Enclosing the natural occupation numbers of nitric acid

Nitric acid, HNO₃, has the SMILES O[N+](=O)[O-], whose order numbers its heavy atoms. It is held planar, with these (y, z) in Å: O1 (−0.85, −0.58), N2 (0.15, 0.42), O3 (1.30, 0.02), O4 (−0.28, 1.54), H on O1 (−0.32, −1.40). Ĥ is the Coulomb Hamiltonian of 8 electrons (24 more are frozen) in 7 orbitals: 2a″² 12a′² 13a′² 3a″² of Hartree–Fock (RHF) in cc-pVDZ, and the span of their 3 most occupied MP2 natural virtuals. Its rounded integrals define a finite-basis problem, not the continuum one. Energies are in mEh, with totals counted from E(RHF) = −279.466 Eh. The Fock levels are 2a″ −581 (81% on O1), 12a′ −542 (56% on O4), 13a′ −526 (63% on O3), 3a″ −492 (52% on O3), 4a″ 211 (46% on N2), 14a′ 649 and 15a′ 995. Percentages are uncertified weights of orbitals on atoms and, below, of vectors in excitations i → a of the RHF determinant (only the largest are listed).

ψ is the lowest of 254 ¹A′ states (in Cs), and n₁ ≥ … ≥ n₇ are the eigenvalues of its spin-summed one-electron density matrix. Given sharp floors L under its energy and β under the next level, bound them from the energies E and occupations of trial states φ: configuration interaction truncated by excitation rank. Bounds are rounded outwards. Widths are taken from the printed bounds; other table entries, intermediate steps and diagnostics use unrounded values.

As an exception, sums of occupations come from their rounded bounds. The margin (±) from Weyl's inequality is rounded up.

The second ¹A′ level (62% 3a″ → 4a″), rounded down, is β = 389. A verified Cholesky factorization of Ĥ − β plus a rank-one term proves that only ψ lies below it (this step needs the whole matrix, and is not timed below). A converged Temple bound gives L ≈ −73.3162. By Eckart, the angle between φ and ψ has sin²θ ≤ (E − L)/(β − L). Half of any orbital's occupation is a probability, sin²α, and no measurement separates two states by more than their angle, so α moves by at most θ. By min–max this holds for each n_k.

CISD lies 2.9834 above L, so θ ≤ arcsin √(2.9834/462.316) ≈ 0.08042. Its n₅ = 0.0579 has α = 0.1709, so ψ's lies between 2 sin²(0.1709 − θ) and 2 sin²(0.1709 + θ), in [0.016, 0.124]. Its n₄ = 1.9470 has α = 1.4073, so ψ's lies between 2 sin²(1.4073 − θ) and 2 sin²(1.4073 + θ), in [1.883, 1.987]. Weyl's inequality with the trace distance gives only n₅ = 0.0579 ± 0.161, which does not even prove it positive. The last column divides by the uncertified true n₅ = 0.0641.
φ | dimension | ms to find φ | E − L | θ ≤ | true θ (uncertified) | n₄ of φ | of ψ | n₅ of φ | of ψ | width/n₅
RHF | 1 | <0.1 | 73.3 | 0.410 | 0.22 | 2 | [1.682, 2] | 0 | [0, 0.318] | 5.0
CISD | 49 | 0.2 | 2.98 | 0.0805 | 0.035 | 1.9470 | [1.883, 1.987] | 0.0579 | [0.016, 0.124] | 1.7
CISDT | 131 | 0.8 | 1.50 | 0.0570 | 0.022 | 1.9452 | [1.902, 1.977] | 0.0612 | [0.028, 0.107] | 1.2
CISDTQ | 218 | 2 | 0.0217 | 0.00685 | 0.0023 | 1.9424 | [1.9377, 1.9469] | 0.0640 | [0.0593, 0.0690] | 0.15
CISDTQ5 | 248 | 3 | 0.00518 | 0.00335 | 0.0010 | 1.9424 | [1.9401, 1.9446] | 0.0641 | [0.0617, 0.0665] | 0.075

With CISDTQ5's θ ≤ 0.00335:
occupation | φ's natural orbital | in φ | α | in ψ
n₁ | 100% 2a″ | 1.9938 | 1.5149 | [1.9929, 1.9945]
n₂ | 99% 12a′ | 1.9853 | 1.4851 | [1.9841, 1.9865]
n₃ | 99% 13a′ | 1.9830 | 1.4785 | [1.9817, 1.9843]
n₄ | 100% 3a″ | 1.9424 | 1.4002 | [1.9401, 1.9446]
n₅ | 100% 4a″ | 0.0641 | 0.1800 | [0.0617, 0.0665]
n₆ | 99% 14a′ | 0.0216 | 0.1042 | [0.0202, 0.0231]
n₇ | 99% 15a′ | 0.0098 | 0.0701 | [0.0089, 0.0108]

The weak occupations, from n₅ on, add up to [0.0908, 0.1004], while 8 less the others gives [0.090, 0.102]. Between 0.02 and 1.98, a common rule for choosing active orbitals, lie n₄ to n₆, and provably no others. Lowering L by 0.1 would widen n₅ to [0.053, 0.076], by 1 to [0.035, 0.101] and by 10 to [0.002, 0.206].

Varying N2–O3 (moving its two sides rigidly), with new orbitals, CISDTQ5 gives:
N2–O3 | E − L | β − L | θ ≤ | n₄ of φ | of ψ | n₅ of φ | of ψ
1.10 Å | 0.00398 | 500 | 0.00283 | 1.9518 (3a″) | [1.9500, 1.9536] | 0.0545 (4a″) | [0.0526, 0.0564]
1.22 Å | 0.00518 | 462 | 0.00335 | 1.9424 (3a″) | [1.9401, 1.9446] | 0.0641 (4a″) | [0.0617, 0.0665]
1.40 Å | 0.00971 | 391 | 0.00499 | 1.9450 (3a″) | [1.9417, 1.9483] | 0.0618 (4a″) | [0.0584, 0.0654]
1.60 Å | 0.00975 | 260 | 0.00613 | 1.9577 (3a″) | [1.9540, 1.9612] | 0.0482 (4a″) | [0.0444, 0.0520]